# Bounds from the two-particle reduced Hamiltonian: 4 electrons in 4 orbitals of the molecule NC=C=[SiH]O with the three bonds at N each 16° out of plane

The molecule C₂H₅NOSi (SMILES NC=C=[SiH]O, with its heavy atoms numbered from the left), with the three bonds at N each 16° out of plane. Bond lengths in Å: N–H7 1.01. We keep 4 electrons in 4 atom-centred combinations of RHF/6-31G orbitals, and freeze the other 42. They are 1 = sp(N→H7), 2 = s(H7), 3 = sp(N), 4 = p(Si).

H = Σ h_pq E_pq + ½ Σ (pq|rs) (E_pq E_rs − δ_qr E_ps), where E_pq = a†_p↑ a_q↑ + a†_p↓ a_q↓. It is defined by these rounded integrals, in units of 10 millihartree, with h_pq = h_qp and (pq|rs) = (qp|rs) = (rs|pq). Any others are zero.
h11 = −248, h22 = −167, h33 = −215, h44 = −47, h12 = −44, h13 = −13, h14 = 1, h23 = −5, h34 = −6
(11|11) = 93, (11|22) = 52, (11|33) = 64, (11|44) = 15, (22|22) = 80, (22|33) = 38, (22|44) = 12, (33|33) = 66, (33|44) = 16, (44|44) = 35
(12|12) = 2, (13|13) = 6, (23|23) = 1
(11|13) = 4, (22|12) = 3, (22|13) = 2, (22|23) = −2, (33|12) = −1, (33|13) = 4, (33|23) = 2, (33|34) = 1, (44|13) = −1

Proved bounds are rounded outwards, and the gaps between them come from the printed numbers. Means, estimates and other approximate numbers below are rounded one at a time, so a list of them can miss its exact total in the last digit, and one that shows as zero may just be small. The bounds and gains that are used to compare choices come from unrounded coefficients, so a proof with rounded ones can differ from them. Choices that are combined are tuned again together, so their gains do not simply add.

The aim is to bound the lowest energy E of 4 electrons from below, with a proof that diagonalizes only a two-particle matrix.

## A trial state

H is small enough to diagonalize numerically, so we use the ground state and its energy to choose a short trial state, allowing up to nine configurations and 36 determinants in all. For an upper bound, mix these configurations, where |↑↓20⟩ means a†_1↑ a†_2↓ a†_3↑ a†_3↓ acting on the vacuum, and so on:
φ1 = |↑↓20⟩ − |↓↑20⟩
φ2 = |2020⟩
φ3 = |0220⟩
φ4 = |↑↓↑↓⟩ − |↑↓↓↑⟩ − |↓↑↑↓⟩ + |↓↑↓↑⟩
φ5 = |20↑↓⟩ − |20↓↑⟩
φ6 = |02↑↓⟩ − |02↓↑⟩
The determinant |↑↓20⟩ has the energy −248 − 167 − 2·215 + 66 + 52 + 2·64 + 2·38 − 6 − 1 = −530. By the Slater–Condon rules, the lower triangle of ⟨φi|H + 530|φj⟩ is
φ1: 4
φ2: −92, 7
φ3: −86, 2, 62
φ4: −20, 0, 0, 194
φ5: 0, −10, 0, −180, 66
φ6: 0, 0, −10, −168, 4, 258
Take ψ = 18 φ1 + 20 φ2 + 11 φ3 + 2 φ4 + 3 φ5 + φ6. Then ⟨ψ|H + 530|ψ⟩ = −91858 and ⟨ψ|ψ⟩ = 1205, so E ≤ −530 − 91858/1205 ≤ −606.23.

## Putting every pair in the lowest pair state

Each of N particles belongs to N − 1 pairs, so H is the sum over all pairs of M/(N − 1), where M = h(1) + h(2) + (N − 1) v(1, 2) is Coleman's reduced Hamiltonian for two particles, and v is the repulsion. If M's lowest eigenvalue is m, then M − m is a sum of projectors on pair states, each of which contributes the square of an operator that removes a pair. There are N(N − 1)/2 pairs, so E ≥ N m/2.

Write s12 for the singlet pair state of orbitals 1 and 2, t12 for their triplets, and so on. The diagonal of M is 2 h_pp + (N − 1)(pp|pp) for s_pp, and h_pp + h_qq + (N − 1)((pp|qq) ± (pq|pq)) for s_pq and t_pq. All eigenvalues below include the off-diagonal elements too, and were bounded in exact arithmetic.

With N = 4 electrons, the diagonal is
s11 −217, s12 −253, s13 −253, s14 −250, s22 −94, s23 −265, s24 −178, s33 −232, s34 −214, s44 11
t12 −265, t13 −289, t14 −250, t23 −271, t24 −178, t34 −214
Its lowest singlet and triplet eigenvalues are at least −316.98 and −328.52, so E ≥ −2·328.52 = −657.04.

The same can be done with the 4 holes. The completely filled state has the energy −310. Holes repel each other as electrons do, and their one-particle matrix is minus the Fock matrix of that state, h′_pq = −h_pq − Σ_r (2 (pq|rr) − (pr|rq)):
h′11 = −99, h′22 = −114, h′33 = −80, h′44 = −74, h′12 = 43, h′13 = 3, h′14 = −1, h′23 = 5, h′34 = 5

With N = 4 holes, the diagonal is
s11 81, s12 −51, s13 31, s14 −128, s22 12, s23 −77, s24 −152, s33 38, s34 −106, s44 −43
t12 −63, t13 −5, t14 −128, t23 −83, t24 −152, t34 −106
Its lowest singlet and triplet eigenvalues are at least −185.13 and −185.15, so E ≥ −310 − 2·185.15 = −680.3.

Electrons do better, so go on with electrons. The bound is still about 50.8 below the upper bound.

## Limits on how the pairs can be distributed

From now on let s12 and t12 also stand for the mean numbers of electron pairs in those states, and n1 for the mean number of electrons in orbital 1. Counting pairs gives 3 n1 = 2 s11 + Σ_q (s1q + t1q), over q ≠ 1. The bound lets all 6 pairs sit in one state, which fermions can't do. None of these quantities can be negative:
- 3 − Σ s, summed over all singlet states, which is half the excess of the total spin squared over its least value.
- 1 − n_p + s_pp, 2 − n_p − n_q + 2 s_pq and 6 − 3 n_p − 3 n_q + 2 t_pq, from squaring the operators that add a pair of electrons (the Q condition).
- n_p − 2 s_pp, n_p + s_pq − t_pq and 3 n_p − 3 s_pq − t_pq, from squaring the operators that flip a spin in p, or move a particle from p to q without or with a spin matrix (the G condition).
Subtracting any positive multiples of them from H only lowers it, and changes only the diagonal of M and a constant. Subtracting x s_pq or x t_pq lowers that element by 3x, and subtracting x n_p lowers each element by x for each of its particles in p.

Optimizing all 45 quantities together shows that they could raise the bound to about −623.93 (computed, not proved), and we look for a short proof that comes close to that. We add a few quantities at a time, and stop when the rest would close little of the gap to the upper bound.

## Round 1

The bound so far would be reached by about these numbers of pairs, after sharing out any under 0.1 among the rest:
t13 = 3.57, t23 = 2.43
They imply n ≈ (1.19, 0.81, 2.00, 0.00), against (1.24, 0.76, 1.97, 0.03) in ψ. By itself a quantity can help only if it is negative for these numbers, and it can be used most heavily if it is nearly zero in ψ. Each table has a selection of the quantities not yet subtracted. Of those that are clearly negative, it has up to seven that are most negative compared with their effect on M, and any with Σ s. Of those that are clearly positive, it has the one that is smallest in ψ. The last column is what each quantity would add alone, with the best multiples (computed, not proved).

| quantity | for these numbers | in ψ | gain |
| --- | --- | --- | --- |
| 3 − Σ s | 3.00 | 0.00 | 0.0 |
| 1 − n1 + s11 | −0.19 | 0.10 | 1.8 |
| 1 − n3 + s33 | −1.00 | 0.00 | 16.1 |
| 2 − n1 − n3 + 2 s13 | −1.19 | 0.01 | 6.1 |
| n1 + s13 − t13 | −2.38 | 0.02 | 9.7 |
| n3 + s13 − t13 | −1.57 | 0.75 | 6.8 |
| 2 − n2 − n3 + 2 s23 | −0.81 | 0.02 | 3.5 |
| n2 + s23 − t23 | −1.62 | 0.01 | 6.8 |

Optimizing these together, and leaving out those that add little, leads us to subtract
7.7(3 − Σ s) + 38(1 − n3 + s33) + 8.8(2 − n1 − n3 + 2 s13)

This leaves the constant 78.7 to pay, and the diagonal of M becomes
s11 −176.3, s12 −221.1, s13 −227.1, s14 −218.1, s22 −70.9, s23 −195.1, s24 −154.9, s33 −229.3, s34 −144.1, s44 34.1
t12 −256.2, t13 −233.4, t14 −241.2, t23 −224.2, t24 −178, t34 −167.2
Its lowest singlet and triplet eigenvalues are at least −278.84 and −278.84, so E ≥ −2·278.84 − 78.7 = −636.38.

## Round 2

The bound so far would be reached by about these numbers of pairs, after sharing out any under 0.1 among the rest:
s11 = 0.66, s12 = 1.6, s13 = 0.38, s23 = 0.27, t13 = 1.4, t14 = 0.43, t23 = 1.13, t24 = 0.13
They imply n ≈ (1.71, 1.04, 1.06, 0.19).

| quantity | for these numbers | in ψ | gain |
| --- | --- | --- | --- |
| 1 − n1 + s11 | −0.05 | 0.10 | 0.0 |
| 1 − n2 + s22 | −0.04 | 0.35 | 0.0 |
| 6 − 3 n1 − 3 n2 + 2 t12 | −2.26 | 0.00 | 12.3 |
| 3 n2 − 3 s12 − t12 | −1.67 | 0.61 | 3.5 |
| n4 + s14 − t14 | −0.24 | 0.01 | 1.3 |
| 6 − 3 n3 − 3 n4 + 2 t34 | 2.26 | 0.00 | 0.0 |

Optimizing these together with the ones subtracted earlier, and leaving out those that add little, leads us to subtract, in all,
30.1(1 − n3 + s33) + 9.3(6 − 3 n1 − 3 n2 + 2 t12) + 4.3(2 − n1 − n3 + 2 s13)

This leaves the constant 94.5 to pay, and the diagonal of M becomes
s11 −152.6, s12 −192.9, s13 −212.2, s14 −217.8, s22 −38.2, s23 −202.7, s24 −150.1, s33 −253.5, s34 −179.6, s44 11
t12 −260.7, t13 −222.4, t14 −217.8, t23 −208.7, t24 −150.1, t34 −179.6
Its lowest singlet and triplet eigenvalues are at least −264.81 and −264.8, so E ≥ −2·264.81 − 94.5 = −624.12.

## Where the slack is

As we saw, all the quantities together give about −623.93. They only change the diagonal of M. The full D, Q and G conditions, whose squares also mix different orbitals, would give about −606.42 with the same limit on the spin (both computed, not proved).

The lower bound is at most 17.89 below the upper bound. Evaluating each nonnegative part in ψ shows where that slack lies.

| part | slack |
| --- | --- |
| 30.1(1 − n3 + s33) | 0.00 |
| 9.3(6 − 3 n1 − 3 n2 + 2 t12) | 0.00 |
| 4.3(2 − n1 − n3 + 2 s13) | 0.04 |
| the pairs above the lowest eigenvalue of M | 17.85 |

## Result

So −624.12 ≤ E ≤ −606.23 is proved for this Hamiltonian. The window is 17.89 wide (about 179 millihartree). Diagonalizing in floating point gives E ≈ −606.42, which isn't part of the proof.

# The same method for 4 electrons in 6 orbitals of BAs at 1.51 Å

BAs, with its nuclei 1.51 Å apart along z. We keep 4 electrons in 6 localized ROHF/def2-SVP orbitals of the triplet, and freeze the other 34. Filled in the mean field: 1 = σ(B–As). Half filled: 2 = πy(B–As), 3 = sp(B). Empty: 4 = σ*(B–As), 5 = πy*(B–As), 6 = πx*(B–As).

H = Σ h_pq E_pq + ½ Σ (pq|rs) (E_pq E_rs − δ_qr E_ps), where E_pq = a†_p↑ a_q↑ + a†_p↓ a_q↓. It is defined by these rounded integrals, in units of 10 millihartree, with h_pq = h_qp and (pq|rs) = (qp|rs) = (rs|pq). Any others are zero.
h11 = −219, h22 = −151, h33 = −145, h44 = −92, h55 = −125, h66 = −128, h13 = 7, h14 = −14, h25 = −15, h34 = −1
(11|11) = 59, (11|22) = 43, (11|33) = 38, (11|44) = 47, (11|55) = 40, (11|66) = 40, (22|22) = 38, (22|33) = 32, (22|44) = 37, (22|55) = 36, (22|66) = 34, (33|33) = 52, (33|44) = 34, (33|55) = 37, (33|66) = 38, (44|44) = 42, (44|55) = 37, (44|66) = 37, (55|55) = 38, (55|66) = 35, (66|66) = 39
(12|12) = 7, (13|13) = 3, (14|14) = 7, (15|15) = 2, (16|16) = 3, (23|23) = 1, (24|24) = 2, (25|25) = 9, (26|26) = 1, (34|34) = 2, (35|35) = 4, (36|36) = 4, (45|45) = 3, (46|46) = 3, (56|56) = 2
(11|13) = −7, (11|14) = 5, (11|25) = 4, (11|34) = 1, (22|13) = −3, (22|14) = 2, (22|25) = 1, (22|34) = 1, (33|13) = 3, (33|14) = 6, (33|25) = 10, (33|34) = −5, (44|13) = −4, (44|14) = 3, (44|25) = 2, (44|34) = 1, (55|13) = −1, (55|14) = 4, (55|25) = 4, (66|13) = −1, (66|14) = 4, (66|25) = 4
(12|15) = 2, (12|23) = 1, (12|35) = 2, (12|45) = 4, (13|14) = 1, (13|25) = 2, (13|34) = −1, (14|25) = 6, (14|34) = −2, (15|23) = 1, (15|24) = 2, (15|35) = 2, (15|45) = 1, (16|36) = 2, (16|46) = 2, (23|24) = 1, (23|35) = 2, (24|35) = 1, (25|34) = −2, (35|45) = 2, (36|46) = 2

The aim is to bound the lowest energy E of 4 electrons from below, with a proof that diagonalizes only a two-particle matrix.

## A trial state

H is small enough to diagonalize numerically, so we use the ground state and its energy to choose a short trial state, allowing up to nine configurations and 36 determinants in all. For an upper bound, mix these configurations, where |2↑↑000⟩ means a†_1↑ a†_1↓ a†_2↑ a†_3↑ acting on the vacuum, and so on:
φ1 = |2↑↑000⟩
φ2 = |↑0↑↑↓0⟩ − 2|↑0↑↓↑0⟩ + |↓0↑↑↑0⟩
φ3 = |0↑↑200⟩
φ4 = |200↑↑0⟩
φ5 = |↑200↑0⟩
φ6 = |0↑↑002⟩
φ7 = |↑↑0020⟩
φ8 = |↑020↑0⟩
φ9 = |20↑0↑0⟩
The determinant |2↑↑000⟩ has the energy −2·219 − 151 − 145 + 59 + 2·43 + 2·38 + 32 − 7 − 3 − 1 = −492. By the Slater–Condon rules, the lower triangle of ⟨φi|H + 492|φj⟩ is
φ1: 0
φ2: −18, 843
φ3: 7, −6, 223
φ4: 3, −1, 0, 95
φ5: −2, −2, 0, 0, 64
φ6: 3, 0, 3, 0, 0, 149
φ7: 2, −1, 0, 2, 6, 0, 87
φ8: 2, 7, 0, 1, 1, 0, −2, 91
φ9: 1, 4, 0, −2, −1, 0, 1, −2, 27
Take ψ = 50 φ1 + φ2 − 2 φ3 − 2 φ4 + 2 φ5 − φ6 − φ7 − φ8 − 2 φ9. Then ⟨ψ|H + 492|ψ⟩ = −2322 and ⟨ψ|ψ⟩ = 2525, so E ≤ −492 − 2322/2525 ≤ −492.91.

## Putting every pair in the lowest pair state

All eigenvalues below include the off-diagonal elements too, and were bounded in exact arithmetic.

With N = 4 electrons, the diagonal is
s11 −261, s12 −220, s13 −241, s14 −149, s15 −218, s16 −218, s22 −188, s23 −197, s24 −126, s25 −141, s26 −174, s33 −134, s34 −129, s35 −147, s36 −147, s44 −58, s45 −97, s46 −100, s55 −136, s56 −142, s66 −139
t12 −262, t13 −259, t14 −191, t15 −230, t16 −236, t23 −203, t24 −138, t25 −195, t26 −180, t34 −141, t35 −171, t36 −171, t45 −115, t46 −118, t56 −154
Its lowest singlet and triplet eigenvalues are at least −282.79 and −265.75, so E ≥ −2·282.79 = −565.58.

The same can be done with the 8 holes. The completely filled state has the energy 702. Holes repel each other as electrons do, and their one-particle matrix is minus the Fock matrix of that state, h′_pq = −h_pq − Σ_r (2 (pq|rr) − (pr|rq)):
h′11 = −234, h′22 = −231, h′33 = −251, h′44 = −317, h′55 = −263, h′66 = −266, h′13 = 18, h′14 = −24, h′25 = −26, h′34 = 7

With N = 8 holes, the diagonal is
s11 −55, s12 −115, s13 −198, s14 −173, s15 −203, s16 −199, s22 −196, s23 −251, s24 −275, s25 −179, s26 −252, s33 −138, s34 −316, s35 −227, s36 −223, s44 −340, s45 −300, s46 −303, s55 −260, s56 −270, s66 −259
t12 −213, t13 −240, t14 −271, t15 −231, t16 −241, t23 −265, t24 −303, t25 −305, t26 −266, t34 −344, t35 −283, t36 −279, t45 −342, t46 −345, t56 −298
Its lowest singlet and triplet eigenvalues are at least −365.3 and −353.61, so E ≥ 702 − 4·365.3 = −759.2.

Electrons do better, so go on with electrons. The bound is still about 72.7 below the upper bound.

## Limits on how the pairs can be distributed

From now on let s12 and t12 also stand for the mean numbers of electron pairs in those states, and n1 for the mean number of electrons in orbital 1. Counting pairs gives 3 n1 = 2 s11 + Σ_q (s1q + t1q), over q ≠ 1. None of these quantities can be negative:
- 3 − Σ s, summed over all singlet states, which is half the excess of the total spin squared over its least value.
- 1 − n_p + s_pp, 2 − n_p − n_q + 2 s_pq and 6 − 3 n_p − 3 n_q + 2 t_pq, from squaring the operators that add a pair of electrons (the Q condition).
- n_p − 2 s_pp, n_p + s_pq − t_pq and 3 n_p − 3 s_pq − t_pq, from squaring the operators that flip a spin in p, or move a particle from p to q without or with a spin matrix (the G condition).
Subtracting x s_pq or x t_pq lowers that element by 3x, and subtracting x n_p lowers each element by x for each of its particles in p.

Optimizing all 103 quantities together shows that they could raise the bound to about −519.35 (computed, not proved), and we look for a short proof that comes close to that.

## Round 1

The bound so far would be reached by about these numbers of pairs, after sharing out any under 0.1 among the rest:
s11 = 4.18, s13 = 1.55, s22 = 0.27
They imply n ≈ (3.30, 0.18, 0.52, 0.00, 0.00, 0.00), against (1.99, 1.00, 1.00, 0.01, 0.01, 0.00) in ψ. That puts more than two electrons in orbital 1. The last column is what each quantity would add alone, with the best multiples (computed, not proved).

| quantity | for these numbers | in ψ | gain |
| --- | --- | --- | --- |
| 3 − Σ s | −3.00 | 1.00 | 17.0 |
| 1 − n1 + s11 | 1.88 | 0.00 | 0.0 |
| n1 − 2 s11 | −5.06 | 0.00 | 21.8 |
| 6 − 3 n1 − 3 n2 + 2 t12 | −4.45 | 0.02 | 13.8 |
| 6 − 3 n1 − 3 n3 + 2 t13 | −5.46 | 0.02 | 21.3 |
| 6 − 3 n1 − 3 n4 + 2 t14 | −3.91 | 0.01 | 27.5 |
| 6 − 3 n1 − 3 n5 + 2 t15 | −3.91 | 0.02 | 25.3 |
| 6 − 3 n1 − 3 n6 + 2 t16 | −3.91 | 0.02 | 26.4 |

Optimizing these together, and leaving out those that add little, leads us to subtract
2.2(6 − 3 n1 − 3 n3 + 2 t13) + 10(6 − 3 n1 − 3 n4 + 2 t14)

This leaves the constant 73.2 to pay, and the diagonal of M becomes
s11 −187.8, s12 −183.4, s13 −197.8, s14 −82.4, s15 −181.4, s16 −181.4, s22 −188, s23 −190.4, s24 −96, s25 −141, s26 −174, s33 −120.8, s34 −92.4, s35 −140.4, s36 −140.4, s44 2, s45 −67, s46 −70, s55 −136, s56 −142, s66 −139
t12 −225.4, t13 −229, t14 −184.4, t15 −193.4, t16 −199.4, t23 −196.4, t24 −108, t25 −195, t26 −180, t34 −104.4, t35 −164.4, t36 −164.4, t45 −85, t46 −88, t56 −154
Its lowest singlet and triplet eigenvalues are at least −229.65 and −229.67, so E ≥ −2·229.67 − 73.2 = −532.54.

## Round 2

The bound so far would be reached by about these numbers of pairs, after sharing out any under 0.1 among the rest:
s11 = 0.6, s13 = 0.61, s22 = 0.37, t12 = 3.48, t13 = 0.76, t15 = 0.18
They imply n ≈ (2.08, 1.41, 0.46, 0.00, 0.06, 0.00).

| quantity | for these numbers | in ψ | gain |
| --- | --- | --- | --- |
| 1 − n1 + s11 | −0.48 | 0.00 | 0.0 |
| 2 − n1 − n2 + 2 s12 | −1.48 | 0.00 | 4.9 |
| n1 + s12 − t12 | −1.40 | 1.00 | 0.0 |
| n2 + s12 − t12 | −2.07 | 0.00 | 0.1 |
| n3 + s13 − t13 | 0.31 | 0.00 | 0.0 |
| 3 n3 − 3 s13 − t13 | −1.22 | 0.01 | 0.3 |
| 2 − n1 − n5 + 2 s15 | −0.14 | 0.00 | 0.5 |
| 6 − 3 n1 − 3 n6 + 2 t16 | −0.23 | 0.02 | 0.0 |

Optimizing these together with the ones subtracted earlier, and leaving out those that add little, leads us to subtract, in all,
5.7(2 − n1 − n2 + 2 s12) + 1.4(n2 + s12 − t12) + 5.6(3 n3 − 3 s13 − t13) + 8.7(6 − 3 n1 − 3 n4 + 2 t14)

This leaves the constant 63.6 to pay, and the diagonal of M becomes
s11 −197.4, s12 −222.3, s13 −175.6, s14 −91.1, s15 −186.2, s16 −186.2, s22 −179.4, s23 −209.5, s24 −95.6, s25 −136.7, s26 −169.7, s33 −167.6, s34 −119.7, s35 −163.8, s36 −163.8, s44 −5.8, s45 −70.9, s46 −73.9, s55 −136, s56 −142, s66 −139
t12 −221.7, t13 −227.2, t14 −185.3, t15 −198.2, t16 −204.2, t23 −215.5, t24 −107.6, t25 −190.7, t26 −175.7, t34 −131.7, t35 −187.8, t36 −187.8, t45 −88.9, t46 −91.9, t56 −154
Its lowest singlet and triplet eigenvalues are at least −228.04 and −228.08, so E ≥ −2·228.08 − 63.6 = −519.76.

## Where the slack is

As we saw, all the quantities together give about −519.35. They only change the diagonal of M. The full D, Q and G conditions, whose squares also mix different orbitals, would give about −493.66 with the same limit on the spin (both computed, not proved).

The lower bound is at most 26.85 below the upper bound.

| part | slack |
| --- | --- |
| 5.7(2 − n1 − n2 + 2 s12) | 0.03 |
| 1.4(n2 + s12 − t12) | 0.00 |
| 5.6(3 n3 − 3 s13 − t13) | 0.06 |
| 8.7(6 − 3 n1 − 3 n4 + 2 t14) | 0.09 |
| the pairs above the lowest eigenvalue of M | 26.65 |
| rounding of the total and of the rows above | 0.02 |

## Result

So −519.76 ≤ E ≤ −492.91 is proved for this Hamiltonian. The window is 26.85 wide (about 269 millihartree). Diagonalizing in floating point gives E ≈ −493.11, which isn't part of the proof.